A dilute three-dimensional Bose gas with two repulsive steps

Spinless bosons fill space, with ħ = mass = 1 and a pair potential v(r) that is 9 up to r = 0.5, 1 up to r = 1 and 0 beyond. We bound the ground-state energy per particle, e, in the thermodynamic limit, at the densities n = 0.0001, n = 0.000005, n = 10⁻¹² and n = 2×10⁻¹⁵.

Bounds on e are rounded outwards (lower ones down, upper ones up), and the gaps between them come from the printed numbers. Each k² is rounded down.

Solve ∇²f = vf outwards, with sinh(κr)/r and cosh(κr)/r, κ = √v: κ = 3 gives f′/f = 1.314 at r = 0.5 and κ = 1 gives f′/f = 0.4917 at r = 1. Matching 1 − a/r gives the scattering length a = 0.4917/1.4917 = 0.3296. Energies marked * are in units of the dilute limit, 2πna. The mean field would give e* ≤ 2.023.

Dyson's lemma. If −∇²f + vf = k²f has f > 0 and f′ ≥ 0 up to R, then integrating along rays in the other particles' Voronoi cells gives H ≥ k²X/2, where X counts the particles with a neighbour within R. The others form a packing, so their share is at most √2/(nR³) (Hales), and e ≥ k²(1 − share)/2.

From above, take such an f with f′(b) just above 0, scaled to 1 from b on. Its product over pairs has e = (n/2)∫g(v − ½∇²ln f) (Jackson–Feenberg). The bracket is nonnegative, and as f ≤ 1 the pair distribution obeys g ≤ f²/(1 − h)², with h = n∫(1 − f²). So e ≤ e₂/(1 − h)², where e₂ = (n/2)∫(f′² + vf²).

Quantity | n = 0.0001 | n = 0.000005 | n = 10⁻¹² | n = 2×10⁻¹⁵
na³ | 3.58×10⁻⁶ | 1.79×10⁻⁷ | 3.58×10⁻¹⁴ | 7.16×10⁻¹⁷
R | 30 | 85 | 15000 | 120000
k² | 0.0000373 | 0.00000162 | 2.93×10⁻¹³ | 5.72×10⁻¹⁶
packed share | 0.524 | 0.461 | 0.41903 | 0.4092
e* ≥ | 0.0428 | 0.0421 | 0.0410 | 0.0407
b | 10 | 30 | 5000 | 40000
h | 0.00841 | 0.00375 | 0.0000207 | 2.66×10⁻⁶
e₂* | 1.0409 | 1.0133 | 1.0001 | 1.0000
e* ≤ | 1.0587 | 1.0210 | 1.0002 | 1.0001

Cells (Lieb–Yngvason). In Neumann cells of side ℓ, keep a share η of the kinetic energy, with gap Δ = ηπ²/(2ℓ²), and turn the rest into UX, with U = (1 − η)k²/2. In the constant state |0⟩ of p particles, let q be the chance that a pair is within R, and q₀ ≤ 1 its value without walls. Then ⟨X⟩ ≥ x = p(q/q₀)(1 − (1 − q₀)^(p−1)), and counting pairs gives ⟨X²⟩/⟨X⟩ ≤ w = min(p, p(p − 1)q[2 + (p − 2)(4q₀ + (p − 3)q)]/x). Since X ≥ X|0⟩⟨0|X/⟨X⟩, the cell's energy Eₚ is at least the smaller root of E² − (Δ + Uw)E + ΔUx, and E₁ = 0. If Eₚ ≥ μp − c up to a p at which Eₚ ≥ μp, superadditivity extends that to all p, and e ≥ μ − c/(nℓ³). The tables show a few p, and their x, w and Eₚ* use unrounded inputs.

n = 0.0001: ℓ = 31, R = 10, k² = 0.00105 and η = 0.43 give Δ* = 10.7, U* = 1.44 and q = 0.09498. Take μ* = 0.3597.
p | 2 | 6 | 10
x | 0.1900 | 2.153 | 5.028
w | 2.000 | 6.000 | 10.00
Eₚ* | 0.2195 | 1.903 | 3.601
Eₚ* − μ*p | −0.4999 | −0.2552 | 0.004
The worst of all p ≤ 10 is p = 2, so e* ≥ 0.3597 − 0.4999/2.9791, which certifies 0.191.

n = 0.000005: ℓ = 90, R = 26, k² = 0.0000575 and η = 0.33 give Δ* = 19.4, U* = 1.86 and q = 0.07129. Take μ* = 0.4954.
p | 2 | 3 | 9 | 14
x | 0.1426 | 0.4061 | 3.642 | 7.406
w | 2.000 | 2.532 | 9.000 | 14.00
Eₚ* | 0.2247 | 0.6241 | 4.104 | 6.945
Eₚ* − μ*p | −0.7661 | −0.8621 | −0.3546 | 0.0094
The worst of all p ≤ 14 is p = 3, so e* ≥ 0.4954 − 0.8621/3.645, which certifies 0.258.

n = 10⁻¹²: ℓ = 29000, R = 2700, k² = 5.02×10⁻¹¹ and η = 0.093 give Δ* = 264, U* = 11.0 and q = 0.003038. Take μ* = 1.3567.
p | 2 | 12 | 25 | 51 | 76
x | 0.006075 | 0.3942 | 1.753 | 7.138 | 15.32
w | 2.000 | 2.450 | 4.000 | 10.64 | 21.94
Eₚ* | 0.061647 | 3.9864 | 17.515 | 65.666 | 113.36
Eₚ* − μ*p | −2.651753 | −12.294 | −16.4025 | −3.5257 | 10.2508
The worst of all p ≤ 76 is p = 25, so e* ≥ 1.3567 − 16.4025/24.389, which certifies 0.684.

n = 2×10⁻¹⁵: ℓ = 300000, R = 18000, k² = 1.69×10⁻¹³ and η = 0.057 give Δ* = 755, U* = 19.2 and q = 0.0008449. Take μ* = 1.564.
p | 2 | 27 | 54 | 123 | 192
x | 0.001690 | 0.5865 | 2.362 | 12.01 | 28.47
w | 2.000 | 2.627 | 4.534 | 15.53 | 35.95
Eₚ* | 0.03093 | 10.72 | 42.92 | 205.7 | 392.0
Eₚ* − μ*p | −3.09707 | −31.508 | −41.536 | 13.328 | 91.712
The worst of all p ≤ 192 is p = 54, so e* ≥ 1.564 − 41.536/54, which certifies 0.794.

Result | n = 0.0001 | n = 0.000005 | n = 10⁻¹² | n = 2×10⁻¹⁵
e* ≥, cells reoptimized for Temple's Ux(Δ − Uw)/(Δ − Ux) | 0.168 | 0.231 | 0.677 | 0.792
best gap/upper bound | 82% | 75% | 32% | 21%